What an optimal P, Q and G certificate looks like

Example 1: the radical CH₃BN (SMILES [CH]=BN), in the valence orbitals of 6-31G

The radical CH₃BN (SMILES [CH]=BN). Its nuclei are fixed at these points, in Å:
C 0 0 1.493
B 0 0 0.145
N 0 0 −1.237
H4 0 0 2.55
H5 0 −0.841 −1.789
H6 0 0.841 −1.789
We keep 15 electrons in 15 localized ROHF/6-31G valence orbitals of the doublet, freeze 6 core electrons and leave out everything beyond the span of the intrinsic atomic orbitals (built on a minimal ANO-RCC basis). Filled in Hartree–Fock: 1 = σ(C–B), 2 = πy(C–B), 3 = σ(C–H4), 4 = σ(B–N), 5 = πx(B–N), 6 = σ(N–H5), 7 = σ(N–H6). Half filled: 8 = πx(C–B). Empty: 9 = πy*(C–B), 10 = πx*(C–B), 11 = σ*(C–B), 12 = σ*(C–H4), 13 = σ*(B–N), 14 = σ*(N–H5), 15 = σ*(N–H6).

H is the Hamiltonian in these orbitals, defined by its integrals rounded to doubles, and E₀ is its lowest doublet energy, in this finite basis and not the continuum. Energies are in millihartree, measured from the Hartree–Fock energy, rounded to −118.64032 hartree. Hartree–Fock means the solution that our iterations reach, which need not be the lowest. Bounds are proved, rounding errors included, and other numbers are only computed. The bounds are rounded outwards, and the windows between them come from the printed numbers. A solve can stop short of its optimum, usually by under 0.1 millihartree, so two solves of the same program can differ slightly.

A lower bound L comes from a semidefinite program that writes H − L as a sum of squares, plus terms that vanish at this electron number and spin. The P, Q and G conditions supply the squares O†O in which O is a sum of terms a_p a_q (P), of terms a†_p a†_q (Q), or of terms a†_p a_q and a constant (G). We take the state with S_z = S.

An upper bound comes from a trial state, for which we try two or more choices of orbitals and starting point, suggested by a rough solve of a larger program that also has squares of cubic operators, and keep the most promising. Apart from the bound, we compute the state's second-order perturbation correction, from a random sample of its terms if there are too many to sum.

A selected-CI trial state of about 2 million determinants in localized orbitals gives E₀ ≤ −163.3, and second-order perturbation theory would lower its energy by less than 0.01. P, Q and G give E₀ ≥ −216.8, so the window between the bounds is 53.5 wide.

Each condition splits into blocks by the spin of O. Orbitals are numbered as above, with their spins. Every term of G has its Hartree–Fock mean subtracted. A block's weight is the sum of its squared coefficients, its rank counts its orthogonal squares that weigh over 1 millihartree, and its slack is the mean of its squares in the trial state. The slacks add up to the window, apart from rounding.
block | rank | weight | slack
same-spin P | 19 | 1500 | 1.56
opposite-spin P | 32 | 2200 | 3.96
same-spin Q | 20 | 1400 | 2.28
opposite-spin Q | 38 | 2600 | 6.37
spin-conserving G | 99 | 16000 | 32.93
spin-flip G | 64 | 3300 | 6.25

Let Z be a block's Gram matrix, so that its squares sum to Σ Z_AB A†B over its terms A and B. A term's weight is Z_AA. Completing the square on A splits off Z_AA O†O, with O = Σ_B (Z_AB/Z_AA) B. The bound is tight only if O nearly annihilates the ground state. If Hartree–Fock dominates that state, O is built mostly of terms that annihilate Hartree–Fock, and uses the other terms X to cancel what correlation leaves. If X is nearly orthogonal to the rest of those, its best coefficient is about −Σ_B c_B ⟨X†B⟩/⟨X†X⟩, where the c_B are the coefficients of the terms that annihilate Hartree–Fock. Below, means are in the trial state, in thousandths.

Same-spin P. Here are some of its heaviest terms.
term | orbitals | weight
a11↓ a1↓ | σ*(C–B) and σ(C–B) | 260
a12↓ a3↓ | σ*(C–H4) and σ(C–H4) | 210
a11↑ a1↑ | σ*(C–B) and σ(C–B) | 160
a13↓ a4↓ | σ*(B–N) and σ(B–N) | 130
a9↓ a2↓ | πy*(C–B) and πy(C–B) | 88
a11↓ a2↓ | σ*(C–B) and πy(C–B) | 86
a13↑ a4↑ | σ*(B–N) and σ(B–N) | 79
a14↓ a6↓ | σ*(N–H5) and σ(N–H5) | 46

Complete the square on a11↓ a1↓. The largest term of O that doesn't annihilate Hartree–Fock is X = a3↓ a1↓, for σ(C–H4) and σ(C–B), with ⟨X†X⟩ = 976. The largest that do are these.
term B | orbitals | coefficient | ⟨B†B⟩ | ⟨X†B⟩
a11↓ a1↓ | σ*(C–B) and σ(C–B) | 1.00 | 1.7 | −9
a9↓ a2↓ | πy*(C–B) and πy(C–B) | 0.34 | 3.1 | 0
a11↓ a3↓ | σ*(C–B) and σ(C–H4) | −0.15 | 7.7 | 7
a12↓ a3↓ | σ*(C–H4) and σ(C–H4) | 0.13 | 1.4 | 6
a11↓ a4↓ | σ*(C–B) and σ(B–N) | −0.11 | 8.0 | 0
a13↓ a4↓ | σ*(B–N) and σ(B–N) | −0.11 | 3.7 | 0
a12↓ a1↓ | σ*(C–H4) and σ(C–B) | −0.11 | 9.6 | −22
These suggest −(−1.00·9 − 0.15·7 + 0.13·6 + 0.11·22)/976 = 0.007 for the coefficient of X, and the certificate has 0.012.
With only the terms that annihilate Hartree–Fock, ⟨O†O⟩ would be 0.86. With all its terms it is 0.83.

Complete the square on a13↓ a4↓. The largest term of O that doesn't annihilate Hartree–Fock is X = a4↓ a1↓, for σ(B–N) and σ(C–B), with ⟨X†X⟩ = 979. The largest that do are these.
term B | orbitals | coefficient | ⟨B†B⟩ | ⟨X†B⟩
a13↓ a4↓ | σ*(B–N) and σ(B–N) | 1.00 | 3.7 | −10
a14↓ a6↓ | σ*(N–H5) and σ(N–H5) | −0.52 | 1.9 | 0
a15↓ a7↓ | σ*(N–H6) and σ(N–H6) | −0.52 | 1.9 | 0
a11↓ a4↓ | σ*(C–B) and σ(B–N) | 0.43 | 8.0 | 7
a11↓ a1↓ | σ*(C–B) and σ(C–B) | −0.23 | 1.7 | −2
a10↓ a5↓ | πx*(C–B) and πx(B–N) | −0.22 | 2.4 | −1
a9↓ a2↓ | πy*(C–B) and πy(C–B) | −0.19 | 3.1 | 0
a13↓ a6↓ | σ*(B–N) and σ(N–H5) | −0.14 | 10.7 | 0
These suggest −(−1.00·10 + 0.43·7 + 0.23·2 + 0.22·1)/979 = 0.006 for the coefficient of X, and the certificate has 0.010.
With only the terms that annihilate Hartree–Fock, ⟨O†O⟩ would be 1.4. With all its terms it is 1.4.

Opposite-spin P. Here are some of its heaviest terms.
term | orbitals | weight
a3↑ a12↓ | σ(C–H4) and σ*(C–H4) | 170
a11↑ a11↓ | σ*(C–B) | 150
a11↑ a1↓ | σ*(C–B) and σ(C–B) | 130
a12↑ a3↓ | σ*(C–H4) and σ(C–H4) | 120
a14↑ a14↓ | σ*(N–H5) | 110
a1↑ a11↓ | σ(C–B) and σ*(C–B) | 100
a10↑ a10↓ | πx*(C–B) | 88
a12↑ a12↓ | σ*(C–H4) | 81

Complete the square on a3↑ a12↓. The largest term of O that doesn't annihilate Hartree–Fock is X = a2↑ a2↓, for πy(C–B), with ⟨X†X⟩ = 950. The largest that do are these.
term B | orbitals | coefficient | ⟨B†B⟩ | ⟨X†B⟩
a3↑ a12↓ | σ(C–H4) and σ*(C–H4) | 1.00 | 2.5 | 0
a3↑ a11↓ | σ(C–H4) and σ*(C–B) | −0.28 | 7.9 | 0
a12↑ a3↓ | σ*(C–H4) and σ(C–H4) | −0.25 | 2.3 | 0
a12↑ a1↓ | σ*(C–H4) and σ(C–B) | 0.22 | 10.8 | 0
a1↑ a11↓ | σ(C–B) and σ*(C–B) | 0.17 | 5.3 | 0
a2↑ a9↓ | πy(C–B) and πy*(C–B) | 0.15 | 13.6 | −49
a8↑ a10↓ | πx(C–B) and πx*(C–B) | 0.13 | 9.9 | 0
These suggest −(−0.15·49)/950 = 0.008 for the coefficient of X, and the certificate has 0.014.
With only the terms that annihilate Hartree–Fock, ⟨O†O⟩ would be 2.0. With all its terms it is 1.8.

Complete the square on a11↑ a1↓. The largest term of O that doesn't annihilate Hartree–Fock is X = a2↑ a2↓, for πy(C–B), with ⟨X†X⟩ = 950. The largest that do are these.
term B | orbitals | coefficient | ⟨B†B⟩ | ⟨X†B⟩
a11↑ a1↓ | σ*(C–B) and σ(C–B) | 1.00 | 5.1 | 0
a1↑ a11↓ | σ(C–B) and σ*(C–B) | −0.73 | 5.3 | 0
a9↑ a2↓ | πy*(C–B) and πy(C–B) | 0.30 | 8.3 | 5
a12↑ a3↓ | σ*(C–H4) and σ(C–H4) | 0.29 | 2.3 | 0
a11↑ a3↓ | σ*(C–B) and σ(C–H4) | −0.19 | 8.1 | 0
a13↑ a4↓ | σ*(B–N) and σ(B–N) | −0.19 | 7.6 | 0
a3↑ a11↓ | σ(C–H4) and σ*(C–B) | 0.17 | 7.9 | 0
These suggest −(0.30·5)/950 = −0.002 for the coefficient of X, and the certificate has −0.033.
With only the terms that annihilate Hartree–Fock, ⟨O†O⟩ would be 2.9. With all its terms it is 1.9.

Same-spin Q. Here are some of its heaviest terms.
term | orbitals | weight
a†13↑ a†4↑ | σ*(B–N) and σ(B–N) | 150
a†15↑ a†7↑ | σ*(N–H6) and σ(N–H6) | 150
a†14↓ a†6↓ | σ*(N–H5) and σ(N–H5) | 74
a†13↓ a†4↓ | σ*(B–N) and σ(B–N) | 61
a†9↑ a†2↑ | πy*(C–B) and πy(C–B) | 51
a†12↑ a†3↑ | σ*(C–H4) and σ(C–H4) | 49
a†11↑ a†1↑ | σ*(C–B) and σ(C–B) | 49
a†10↑ a†5↑ | πx*(C–B) and πx(B–N) | 48

Complete the square on a†13↑ a†4↑. The largest term of O that doesn't annihilate Hartree–Fock is X = a†13↑ a†11↑, for σ*(B–N) and σ*(C–B), with ⟨X†X⟩ = 980. The largest that do are these.
term B | orbitals | coefficient | ⟨B†B⟩ | ⟨X†B⟩
a†13↑ a†4↑ | σ*(B–N) and σ(B–N) | 1.00 | 1.9 | 4
a†10↑ a†5↑ | πx*(C–B) and πx(B–N) | −0.37 | 2.0 | 0
a†15↑ a†7↑ | σ*(N–H6) and σ(N–H6) | −0.28 | 1.3 | 0
a†14↑ a†6↑ | σ*(N–H5) and σ(N–H5) | −0.28 | 1.3 | 0
a†9↑ a†2↑ | πy*(C–B) and πy(C–B) | −0.15 | 3.8 | 0
a†9↑ a†7↑ | πy*(C–B) and σ(N–H6) | −0.12 | 10.0 | 0
a†9↑ a†6↑ | πy*(C–B) and σ(N–H5) | 0.12 | 10.0 | 0
These suggest −(1.00·4)/980 = −0.004 for the coefficient of X, and the certificate has −0.011.
With only the terms that annihilate Hartree–Fock, ⟨O†O⟩ would be 1.6. With all its terms it is 1.6.

Opposite-spin Q. Here are some of its heaviest terms.
term | orbitals | weight
a†4↑ a†4↓ | σ(B–N) | 210
a†6↑ a†6↓ | σ(N–H5) | 190
a†5↑ a†5↓ | πx(B–N) | 140
a†1↑ a†1↓ | σ(C–B) | 140
a†15↑ a†7↓ | σ*(N–H6) and σ(N–H6) | 88
a†7↑ a†15↓ | σ(N–H6) and σ*(N–H6) | 67
a†13↑ a†4↓ | σ*(B–N) and σ(B–N) | 64
a†5↑ a†4↓ | πx(B–N) and σ(B–N) | 59

Complete the square on a†4↑ a†4↓. The largest term of O that doesn't annihilate Hartree–Fock is X = a†13↑ a†13↓, for σ*(B–N), with ⟨X†X⟩ = 981. The largest that do are these.
term B | orbitals | coefficient | ⟨B†B⟩ | ⟨X†B⟩
a†4↑ a†4↓ | σ(B–N) | 1.00 | 4.0 | −58
a†7↑ a†7↓ | σ(N–H6) | 0.26 | 7.7 | −6
a†6↑ a†6↓ | σ(N–H5) | 0.26 | 7.7 | −6
a†5↑ a†5↓ | πx(B–N) | 0.26 | 4.9 | −16
a†13↑ a†4↓ | σ*(B–N) and σ(B–N) | −0.12 | 5.2 | 5
a†4↑ a†13↓ | σ(B–N) and σ*(B–N) | −0.09 | 6.1 | 8
a†1↑ a†1↓ | σ(C–B) | 0.06 | 3.0 | −8
These suggest −(−1.00·58 − 0.26·6 − 0.26·6 − 0.26·16 − 0.12·5 − 0.09·8 − 0.06·8)/981 = 0.068 for the coefficient of X, and the certificate has 0.087.
With only the terms that annihilate Hartree–Fock, ⟨O†O⟩ would be 8.5. With all its terms it is 3.1.

Spin-conserving G. Here are some of its heaviest terms.
term | orbitals | weight
a†7↑ a15↑ | σ*(N–H6) → σ(N–H6) | 460
a†1↓ a11↓ | σ*(C–B) → σ(C–B) | 460
a†7↓ a15↓ | σ*(N–H6) → σ(N–H6) | 450
a†4↓ a13↓ | σ*(B–N) → σ(B–N) | 430
a†3↓ a12↓ | σ*(C–H4) → σ(C–H4) | 410
a†1↑ a11↑ | σ*(C–B) → σ(C–B) | 390
a†3↑ a12↑ | σ*(C–H4) → σ(C–H4) | 300
a†3↓ a3↓ | σ(C–H4) | 280

Complete the square on a†7↑ a15↑. The largest term of O that doesn't annihilate Hartree–Fock is X = a†15↓ a7↓, for σ(N–H6) → σ*(N–H6), with ⟨X†X⟩ = 987. The largest that do are these.
term B | orbitals | coefficient | ⟨B†B⟩ | ⟨X†B⟩
a†7↑ a15↑ | σ*(N–H6) → σ(N–H6) | 1.00 | 9.6 | −86
a†7↓ a15↓ | σ*(N–H6) → σ(N–H6) | 0.73 | 9.5 | 0
a†4↑ a13↑ | σ*(B–N) → σ(B–N) | −0.22 | 8.4 | 20
a†6↑ a14↑ | σ*(N–H5) → σ(N–H5) | 0.22 | 9.6 | −21
a†4↓ a13↓ | σ*(B–N) → σ(B–N) | −0.13 | 7.7 | 12
These suggest −(−1.00·86 − 0.22·20 − 0.22·21 − 0.13·12)/987 = 0.098 for the coefficient of X, and the certificate has 0.119.
With only the terms that annihilate Hartree–Fock, ⟨O†O⟩ would be 33.2. With all its terms it is 1.2.

Complete the square on a†1↓ a11↓. The largest term of O that doesn't annihilate Hartree–Fock is X = a†9↑ a2↑, for πy(C–B) → πy*(C–B), with ⟨X†X⟩ = 962. The largest that do are these.
term B | orbitals | coefficient | ⟨B†B⟩ | ⟨X†B⟩
a†1↓ a11↓ | σ*(C–B) → σ(C–B) | 1.00 | 6.6 | −44
a†1↑ a11↑ | σ*(C–B) → σ(C–B) | 0.66 | 6.0 | −22
a†2↓ a9↓ | πy*(C–B) → πy(C–B) | 0.27 | 32.5 | −135
a†2↑ a9↑ | πy*(C–B) → πy(C–B) | 0.21 | 27.2 | 0
a†8↑ a10↑ | πx*(C–B) → πx(C–B) | 0.18 | 12.9 | −49
a†3↓ a12↓ | σ*(C–H4) → σ(C–H4) | 0.18 | 9.1 | −20
a†12↑ a12↑ | σ*(C–H4) | 0.15 | 11.6 | 0
These suggest −(−1.00·44 − 0.66·22 − 0.27·135 − 0.18·49 − 0.18·20)/962 = 0.112 for the coefficient of X, and the certificate has 0.129.
With only the terms that annihilate Hartree–Fock, ⟨O†O⟩ would be 46.2. With all its terms it is 1.8.

Spin-flip G. Here are some of its heaviest terms.
term | orbitals | weight
a†3↓ a12↑ | σ*(C–H4) → σ(C–H4) | 280
a†3↑ a12↓ | σ*(C–H4) → σ(C–H4) | 180
a†3↑ a3↓ | σ(C–H4) | 150
a†1↓ a11↑ | σ*(C–B) → σ(C–B) | 150
a†7↓ a15↑ | σ*(N–H6) → σ(N–H6) | 120
a†7↑ a15↓ | σ*(N–H6) → σ(N–H6) | 120
a†4↑ a13↓ | σ*(B–N) → σ(B–N) | 120
a†4↓ a13↑ | σ*(B–N) → σ(B–N) | 100

Complete the square on a†3↓ a12↑. The largest term of O that doesn't annihilate Hartree–Fock is X = a†12↓ a3↑, for σ(C–H4) → σ*(C–H4), with ⟨X†X⟩ = 987. The largest that do are these.
term B | orbitals | coefficient | ⟨B†B⟩ | ⟨X†B⟩
a†3↓ a12↑ | σ*(C–H4) → σ(C–H4) | 1.00 | 9.3 | 85
a†1↓ a11↑ | σ*(C–B) → σ(C–B) | 0.13 | 3.6 | −1
a†3↓ a11↑ | σ*(C–B) → σ(C–H4) | −0.09 | 0.51 | 7
a†12↓ a12↑ | σ*(C–H4) | 0.07 | 3.9 | 14
a†2↓ a2↑ | πy(C–B) | −0.04 | 18.6 | 0
a†1↓ a12↑ | σ*(C–H4) → σ(C–B) | 0.04 | 0.82 | −6
a†11↓ a11↑ | σ*(C–B) | 0.03 | 6.2 | 0
These suggest −(1.00·85 − 0.13·1 − 0.09·7 + 0.07·14 − 0.04·6)/987 = −0.086 for the coefficient of X, and the certificate has −0.102.
With only the terms that annihilate Hartree–Fock, ⟨O†O⟩ would be 9.9. With all its terms it is 0.92.

Complete the square on a†7↑ a15↓. The largest term of O that doesn't annihilate Hartree–Fock is X = a†15↑ a7↓, for σ(N–H6) → σ*(N–H6), with ⟨X†X⟩ = 986. The largest that do are these.
term B | orbitals | coefficient | ⟨B†B⟩ | ⟨X†B⟩
a†7↑ a15↓ | σ*(N–H6) → σ(N–H6) | 1.00 | 8.0 | 86
a†4↑ a13↓ | σ*(B–N) → σ(B–N) | −0.32 | 4.3 | −8
a†6↑ a14↓ | σ*(N–H5) → σ(N–H5) | 0.31 | 8.0 | 11
a†15↑ a15↓ | σ*(N–H6) | 0.27 | 3.2 | −3
a†5↑ a5↓ | πx(B–N) | −0.10 | 4.6 | 1
a†7↑ a7↓ | σ(N–H6) | 0.09 | 3.3 | −3
These suggest −(1.00·86 + 0.32·8 + 0.31·11 − 0.27·3 − 0.10·1 − 0.09·3)/986 = −0.092 for the coefficient of X, and the certificate has −0.110.
With only the terms that annihilate Hartree–Fock, ⟨O†O⟩ would be 12.2. With all its terms it is 1.3.

Example 2: the aminomethyl radical with the three bonds at C in one plane, in 6-31G*

The definitions and methods carry over from above, with every symbol now referring to this example.

The aminomethyl radical (CH₄N, SMILES [CH2]N), with the three bonds at C in one plane. Its nuclei are fixed at these points, in Å:
C 0.726 0.007 0
N −0.664 −0.093 0
H3 1.247 0.044 0.938
H4 1.247 0.044 −0.938
H5 −1.102 0.259 0.84
H6 −1.102 0.259 −0.84
We keep 13 electrons in 34 localized ROHF/6-31G* orbitals of the doublet, and freeze 4 core electrons. Filled in Hartree–Fock: 1 = σ(C–N), 2 = π(C–N), 3 = σ(C–H3), 4 = σ(C–H4), 5 = σ(N–H5), 6 = σ(N–H6). Half filled: 7 = π*(C–N). Empty: 8 = σ*(C–N), 9 = σ*(C–H3), 10 = σ*(C–H4), 11 = σ*(N–H5), 12 = σ*(N–H6). Outer (empty, and beyond the valence shells): 13–21 = s, px, py, pz, dxy, dyz, dz², dxz, dx²−y² on C; 22–30 = s, px, py, pz, dxy, dyz, dz², dxz, dx²−y² on N; 31 = s on H3; 32 = s on H4; 33 = s on H5; 34 = s on H6.

Energies are in millihartree, measured from the Hartree–Fock energy, rounded to −94.57780 hartree.

A selected-CI trial state of about 1.6 million determinants in localized orbitals gives E₀ ≤ −305.7, and second-order perturbation theory would lower its energy by 5.5. P, Q and G give E₀ ≥ −397.1, so the window between the bounds is 91.4 wide.

block | rank | weight | slack
same-spin P | 638 | 53000 | 8.72
opposite-spin P | 724 | 67000 | 18.81
same-spin Q | 0 | under 1 | 0.00
opposite-spin Q | 13 | 1500 | 3.86
spin-conserving G | 301 | 63000 | 48.88
spin-flip G | 220 | 18000 | 11.02

Same-spin P. Here are some of its heaviest terms.
term | orbitals | weight
a17↑ a7↑ | outer dxy(C) and π*(C–N) | 450
a18↑ a7↑ | outer dyz(C) and π*(C–N) | 450
a21↑ a7↑ | outer dx²−y²(C) and π*(C–N) | 430
a32↓ a4↓ | outer s(H4) and σ(C–H4) | 390
a33↓ a5↓ | outer s(H5) and σ(N–H5) | 390
a30↓ a2↓ | outer dx²−y²(N) and π(C–N) | 360
a26↓ a2↓ | outer dxy(N) and π(C–N) | 350
a30↑ a2↑ | outer dx²−y²(N) and π(C–N) | 340

Complete the square on a17↑ a7↑. The largest term of O that doesn't annihilate Hartree–Fock is X = a4↑ a1↑, for σ(C–H4) and σ(C–N), with ⟨X†X⟩ = 969. The largest that do are these.
term B | orbitals | coefficient | ⟨B†B⟩ | ⟨X†B⟩
a17↑ a7↑ | outer dxy(C) and π*(C–N) | 1.00 | 0.99 | 0
a21↑ a1↑ | outer dx²−y²(C) and σ(C–N) | 0.30 | 1.4 | −7
a17↑ a2↑ | outer dxy(C) and π(C–N) | 0.27 | 1.7 | 0
a21↑ a4↑ | outer dx²−y²(C) and σ(C–H4) | −0.19 | 1.6 | 7
a21↑ a3↑ | outer dx²−y²(C) and σ(C–H3) | −0.19 | 1.6 | 0
a19↑ a1↑ | outer dz²(C) and σ(C–N) | 0.14 | 1.4 | −6
a26↑ a7↑ | outer dxy(N) and π*(C–N) | 0.11 | 2.1 | 0
a21↑ a2↑ | outer dx²−y²(C) and π(C–N) | 0.10 | 1.7 | 0
These suggest −(−0.30·7 − 0.19·7 − 0.14·6)/969 = 0.004 for the coefficient of X, and the certificate has 0.006.
With only the terms that annihilate Hartree–Fock, ⟨O†O⟩ would be 0.42. With all its terms it is 0.35.

Complete the square on a21↑ a7↑. The largest term of O that doesn't annihilate Hartree–Fock is X = a7↑ a4↑, for π*(C–N) and σ(C–H4), with ⟨X†X⟩ = 969. The largest that do are these.
term B | orbitals | coefficient | ⟨B†B⟩ | ⟨X†B⟩
a21↑ a7↑ | outer dx²−y²(C) and π*(C–N) | 1.00 | 0.89 | 7
a19↑ a7↑ | outer dz²(C) and π*(C–N) | 0.34 | 1.2 | 6
a21↑ a2↑ | outer dx²−y²(C) and π(C–N) | 0.30 | 1.7 | 0
a17↑ a1↑ | outer dxy(C) and σ(C–N) | −0.29 | 1.5 | 0
a13↑ a7↑ | outer s(C) and π*(C–N) | 0.28 | 0.87 | −3
a17↑ a4↑ | outer dxy(C) and σ(C–H4) | 0.21 | 1.8 | −2
a17↑ a3↑ | outer dxy(C) and σ(C–H3) | 0.21 | 1.8 | 0
a18↑ a4↑ | outer dyz(C) and σ(C–H4) | −0.16 | 1.5 | 0
These suggest −(1.00·7 + 0.34·6 − 0.28·3 − 0.21·2)/969 = −0.008 for the coefficient of X, and the certificate has −0.013.
With only the terms that annihilate Hartree–Fock, ⟨O†O⟩ would be 0.66. With all its terms it is 0.38.

Opposite-spin P. Here are some of its heaviest terms.
term | orbitals | weight
a29↑ a29↓ | outer dxz(N) | 380
a28↑ a28↓ | outer dz²(N) | 360
a18↑ a18↓ | outer dyz(C) | 350
a20↑ a20↓ | outer dxz(C) | 350
a19↑ a19↓ | outer dz²(C) | 340
a27↑ a27↓ | outer dyz(N) | 340
a21↑ a21↓ | outer dx²−y²(C) | 330
a30↑ a30↓ | outer dx²−y²(N) | 330

Complete the square on a29↑ a29↓. The largest term of O that doesn't annihilate Hartree–Fock is X = a5↑ a5↓, for σ(N–H5), with ⟨X†X⟩ = 977. The largest that do are these.
term B | orbitals | coefficient | ⟨B†B⟩ | ⟨X†B⟩
a29↑ a29↓ | outer dxz(N) | 1.00 | 0.40 | −10
a28↑ a28↓ | outer dz²(N) | 0.64 | 0.46 | −12
a30↑ a30↓ | outer dx²−y²(N) | 0.33 | 0.54 | −6
a27↑ a27↓ | outer dyz(N) | 0.30 | 0.58 | −11
a26↑ a26↓ | outer dxy(N) | 0.29 | 0.54 | −6
These suggest −(−1.00·10 − 0.64·12 − 0.33·6 − 0.30·11 − 0.29·6)/977 = 0.025 for the coefficient of X, and the certificate has 0.066.
With only the terms that annihilate Hartree–Fock, ⟨O†O⟩ would be 5.9. With all its terms it is 3.1.

Complete the square on a21↑ a21↓. The largest term of O that doesn't annihilate Hartree–Fock is X = a4↑ a4↓, for σ(C–H4), with ⟨X†X⟩ = 978. The largest that do are these.
term B | orbitals | coefficient | ⟨B†B⟩ | ⟨X†B⟩
a21↑ a21↓ | outer dx²−y²(C) | 1.00 | 0.19 | −5
a17↑ a17↓ | outer dxy(C) | 0.72 | 0.21 | −5
a20↑ a20↓ | outer dxz(C) | 0.34 | 0.27 | −10
a18↑ a18↓ | outer dyz(C) | 0.25 | 0.33 | −10
a8↑ a8↓ | σ*(C–N) | 0.19 | 5.1 | −11
a19↑ a19↓ | outer dz²(C) | 0.17 | 0.30 | −11
a15↑ a15↓ | outer py(C) | 0.13 | 0.48 | −5
a7↑ a7↓ | π*(C–N) | 0.12 | 13.7 | 0
These suggest −(−1.00·5 − 0.72·5 − 0.34·10 − 0.25·10 − 0.19·11 − 0.17·11 − 0.13·5)/978 = 0.020 for the coefficient of X, and the certificate has 0.048.
With only the terms that annihilate Hartree–Fock, ⟨O†O⟩ would be 3.5. With all its terms it is 1.9.

Opposite-spin Q. Here are some of its heaviest terms.
term | orbitals | weight
a†6↑ a†6↓ | σ(N–H6) | 240
a†3↑ a†3↓ | σ(C–H3) | 230
a†1↑ a†1↓ | σ(C–N) | 200
a†2↑ a†2↓ | π(C–N) | 110
a†1↑ a†2↓ | σ(C–N) and π(C–N) | 57
a†2↑ a†1↓ | π(C–N) and σ(C–N) | 36
a†5↑ a†2↓ | σ(N–H5) and π(C–N) | 19
a†7↑ a†2↓ | π*(C–N) and π(C–N) | 17

Complete the square on a†6↑ a†6↓. The largest term of O that doesn't annihilate Hartree–Fock is X = a†12↑ a†12↓, for σ*(N–H6), with ⟨X†X⟩ = 983. The largest that do are these.
term B | orbitals | coefficient | ⟨B†B⟩ | ⟨X†B⟩
a†6↑ a†6↓ | σ(N–H6) | 1.00 | 8.6 | −76
a†2↑ a†2↓ | π(C–N) | 0.16 | 6.4 | −13
a†5↑ a†5↓ | σ(N–H5) | 0.10 | 8.6 | −8
a†1↑ a†1↓ | σ(C–N) | 0.09 | 6.5 | −9
a†6↑ a†2↓ | σ(N–H6) and π(C–N) | −0.07 | 2.5 | −1
a†1↑ a†6↓ | σ(C–N) and σ(N–H6) | 0.06 | 1.4 | 7
a†2↑ a†6↓ | π(C–N) and σ(N–H6) | −0.05 | 2.0 | −3
a†7↑ a†6↓ | π*(C–N) and σ(N–H6) | −0.05 | 0.89 | 10
These suggest −(−1.00·76 − 0.16·13 − 0.10·8 − 0.09·9 + 0.07·1 + 0.06·7 + 0.05·3 − 0.05·10)/983 = 0.081 for the coefficient of X, and the certificate has 0.100.
With only the terms that annihilate Hartree–Fock, ⟨O†O⟩ would be 10.6. With all its terms it is 2.6.

Spin-conserving G. Here are some of its heaviest terms.
term | orbitals | weight
a†5↓ a33↓ | outer s(H5) → σ(N–H5) | 460
a†7↑ a17↑ | outer dxy(C) → π*(C–N) | 450
a†7↑ a21↑ | outer dx²−y²(C) → π*(C–N) | 420
a†4↓ a10↓ | σ*(C–H4) → σ(C–H4) | 390
a†5↓ a11↓ | σ*(N–H5) → σ(N–H5) | 380
a†2↑ a30↑ | outer dx²−y²(N) → π(C–N) | 380
a†1↓ a21↓ | outer dx²−y²(C) → σ(C–N) | 370
a†2↑ a26↑ | outer dxy(N) → π(C–N) | 370

Complete the square on a†5↓ a33↓. The largest term of O that doesn't annihilate Hartree–Fock is X = a†11↑ a5↑, for σ(N–H5) → σ*(N–H5), with ⟨X†X⟩ = 982. The largest that do are these.
term B | orbitals | coefficient | ⟨B†B⟩ | ⟨X†B⟩
a†5↓ a33↓ | outer s(H5) → σ(N–H5) | 1.00 | 0.88 | −9
a†5↓ a11↓ | σ*(N–H5) → σ(N–H5) | 0.39 | 9.5 | −76
a†5↑ a33↑ | outer s(H5) → σ(N–H5) | 0.37 | 0.87 | 0
a†5↑ a11↑ | σ*(N–H5) → σ(N–H5) | 0.17 | 9.5 | 0
a†5↑ a5↑ | σ(N–H5) | −0.16 | 15.6 | −3
These suggest −(−1.00·9 − 0.39·76 + 0.16·3)/982 = 0.039 for the coefficient of X, and the certificate has 0.047.
With only the terms that annihilate Hartree–Fock, ⟨O†O⟩ would be 3.9. With all its terms it is 0.66.

Complete the square on a†2↑ a26↑. The largest term of O that doesn't annihilate Hartree–Fock is X = a†26↓ a2↓, for π(C–N) → outer dxy(N), with ⟨X†X⟩ = 971. The largest that do are these.
term B | orbitals | coefficient | ⟨B†B⟩ | ⟨X†B⟩
a†2↑ a26↑ | outer dxy(N) → π(C–N) | 1.00 | 1.3 | −16
a†2↓ a26↓ | outer dxy(N) → π(C–N) | 0.63 | 1.2 | 0
a†1↑ a30↑ | outer dx²−y²(N) → σ(C–N) | 0.63 | 0.72 | −5
a†1↓ a30↓ | outer dx²−y²(N) → σ(C–N) | 0.40 | 0.66 | −10
a†6↑ a29↑ | outer dxz(N) → σ(N–H6) | −0.38 | 0.70 | 6
a†5↑ a29↑ | outer dxz(N) → σ(N–H5) | 0.38 | 0.70 | −6
a†6↑ a30↑ | outer dx²−y²(N) → σ(N–H6) | −0.38 | 0.37 | 3
These suggest −(−1.00·16 − 0.63·5 − 0.40·10 − 0.38·6 − 0.38·6 − 0.38·3)/971 = 0.030 for the coefficient of X, and the certificate has 0.059.
With only the terms that annihilate Hartree–Fock, ⟨O†O⟩ would be 19.3. With all its terms it is 3.0.

Spin-flip G. Here are some of its heaviest terms.
term | orbitals | weight
a†5↑ a33↓ | outer s(H5) → σ(N–H5) | 240
a†3↑ a31↓ | outer s(H3) → σ(C–H3) | 220
a†6↓ a34↑ | outer s(H6) → σ(N–H6) | 210
a†4↓ a32↑ | outer s(H4) → σ(C–H4) | 210
a†7↑ a18↓ | outer dyz(C) → π*(C–N) | 160
a†7↑ a17↓ | outer dxy(C) → π*(C–N) | 150
a†4↑ a4↓ | σ(C–H4) | 140
a†3↑ a3↓ | σ(C–H3) | 140

Complete the square on a†5↑ a33↓. The largest term of O that doesn't annihilate Hartree–Fock is X = a†11↑ a5↓, for σ(N–H5) → σ*(N–H5), with ⟨X†X⟩ = 979. The largest that do are these.
term B | orbitals | coefficient | ⟨B†B⟩ | ⟨X†B⟩
a†5↑ a33↓ | outer s(H5) → σ(N–H5) | 1.00 | 0.66 | 9
a†5↑ a11↓ | σ*(N–H5) → σ(N–H5) | 0.38 | 6.8 | 76
a†5↑ a25↓ | outer pz(N) → σ(N–H5) | 0.24 | 0.26 | −6
a†11↑ a33↓ | outer s(H5) → σ*(N–H5) | 0.18 | 0.88 | 2
a†5↑ a27↓ | outer dyz(N) → σ(N–H5) | 0.17 | 0.35 | 4
These suggest −(1.00·9 + 0.38·76 − 0.24·6 + 0.18·2 + 0.17·4)/979 = −0.038 for the coefficient of X, and the certificate has −0.045.
With only the terms that annihilate Hartree–Fock, ⟨O†O⟩ would be 2.3. With all its terms it is 0.25.

Complete the square on a†3↑ a3↓. The largest term of O that doesn't annihilate Hartree–Fock is X = a†9↑ a3↓, for σ(C–H3) → σ*(C–H3), with ⟨X†X⟩ = 979. The largest that do are these.
term B | orbitals | coefficient | ⟨B†B⟩ | ⟨X†B⟩
a†3↑ a3↓ | σ(C–H3) | 1.00 | 5.2 | −17
a†18↑ a18↓ | outer dyz(C) | 0.38 | 0.86 | 0
a†20↑ a20↓ | outer dxz(C) | 0.33 | 1.3 | 0
a†19↑ a19↓ | outer dz²(C) | 0.32 | 1.1 | 0
a†9↑ a9↓ | σ*(C–H3) | 0.27 | 3.7 | −14
a†28↑ a28↓ | outer dz²(N) | −0.23 | 1.6 | 0
a†9↑ a13↓ | outer s(C) → σ*(C–H3) | −0.23 | 1.1 | −6
These suggest −(−1.00·17 − 0.27·14 + 0.23·6)/979 = 0.020 for the coefficient of X, and the certificate has 0.018.
With only the terms that annihilate Hartree–Fock, ⟨O†O⟩ would be 2.9. With all its terms it is 2.6.